Torsional levels of dichloro(ethyl)borane

Let φ be the Cl–B–C–C dihedral angle of dichloro(ethyl)borane (SMILES CCB(Cl)Cl). In cm⁻¹, on 2π-periodic functions,

H = −(d/dφ)F(d/dφ) + V, F = 0.874 + 0.158 cos 2φ,
V = 134 − 101 cos 2φ − 43 cos 4φ + 11 cos 6φ − cos 8φ.

V was fitted to MP2/def2-TZVP energies along a relaxed scan (rms error under 0.5 cm⁻¹ before rounding), and F to the inverse reduced moment of inertia; the rounded numbers define H. Let E₀ < E₁ < … be the levels whose states are even in φ and have period π. Bound the ground level E₀ and the spacings above it, and find what they prove about the shape of dichloro(ethyl)borane. All claims are about this model, not about experiment.

Bounds, including derived ones, the tabulated min U and any figure marked "at least" or "at most", are rounded outwards (lower ones down, upper ones up). Percentages come from the printed numbers.

Between 0° and 90°, V peaks at 62° (218.1). The well at 0° has V = 0.000 and V″ = 760.000, so its harmonic quantum is √(2·1.03200·760.000) = 39.606 and its harmonic ground level 19.803. The well at 90° has V = 180.000 and V″ = 744.000, so its harmonic quantum is √(2·0.716000·744.000) = 32.641 and its harmonic ground level 196.321.

For any S(φ), Barta's inequality with exp S gives E₀ ≥ min U, where U = V − (FS′)′ − FS′². A cosine series S makes U a polynomial in cos 2φ, whose minimum is checked by Sturm's theorem.

S = 4.6 cos 2φ gives U ≈ 97.012 − 88.262 cos 2φ − 3.105 cos 4φ + 14.343 cos 6φ − 1.000 cos 8φ, with the minima 18.680 at 9° and 167 at 90°.

S = 6.2603 cos 2φ − 0.3956 cos 4φ gives a U with the minima 19.3104 at 0° and 19.3101 at 16°.

S = 6.778228 cos 2φ − 0.604128 cos 4φ + 0.035775 cos 6φ gives a U with the minima 19.33388 at 7° and 19.33393 at 21°.

cosines in S | best min U found | distance to the upper bound 19.335121, relative to the zero-point energy 19.3 | time
1 | 18.67 | 3.4% | 80 ms
2 | 19.310 | 0.13% | 100 ms
3 | 19.3338 | 0.0068% | 200 ms
4 | 19.33495 | 0.00089% | 300 ms

Excited levels need another argument. Keep cos mφ for even m ≤ M. Within the omitted waves H ≥ 0.716m², and only the first 4 of them couple back, so a finite matrix bounds every level from below. That floor passes E₃ only from m ≈ √(194.5/0.716) = 16.5. The upper ends are Ritz values, and the results after this table use M = 28. Rows that would repeat the one above are left out.

M | E₀ | E₃ | time
12 | [19.3293, 19.3393] | [173, 195] | 6 ms
16 | [19.335116, 19.335125] | [194.462, 194.483] | 6 ms
20 | [19.335120, 19.335121] | [194.480102, 194.480131] | 9 ms
24 | [19.335120, 19.335121] | [194.480118, 194.480119] | 9 ms

In this table Barta's bound with 4 cosines is passed at M = 16. The lowest harmonic level, 19.803, is too high by at least 0.46.

With E₁ in [94.2829, 94.2830], the spacing E₁ − E₀ is 74.947 to 74.948. The same truncation works in the other sectors, where the bounds are subtracted before rounding. Among sin mφ with even m, the lowest level is 38.272 to 38.273 above E₀. Among cos mφ with odd m, the lowest level is at most 6×10⁻¹¹ above E₀. Among sin mφ with odd m, the lowest level is 38.272 to 38.273 above E₀. E₀ is about 198.8 below the lowest peak, at 62°.

Which levels belong to the well at 90°? A Ritz vector's residual, over the certified distance to the neighbouring levels, bounds the error in any probability (Davis–Kahan), here by 3×10⁻⁵. The weights from 62° to 90°, with its symmetric images, are:

level | energy | weight
E₀ | [19.335120, 19.335121] | ≤ 0.001
E₁ | [94.2829, 94.2830] | ≤ 0.001
E₂ | [161.0930, 161.0931] | ≤ 0.001
E₃ | [194.480118, 194.480119] | [0.982, 0.983]

So E₃ is the first of these levels to lie mostly in that range, and it is below the well's rim, 218.1. That conformer of dichloro(ethyl)borane is 175.14 to 175.15 cm⁻¹ above the ground level. Against the well at 0°, the minima alone would say 180.00, and the harmonic levels 176.52.

Gaps and ratios use the printed bounds unless stated. Intermediate decimals and uncertified values are each rounded from full precision, but the harmonic levels and the differences between wells use the printed ones.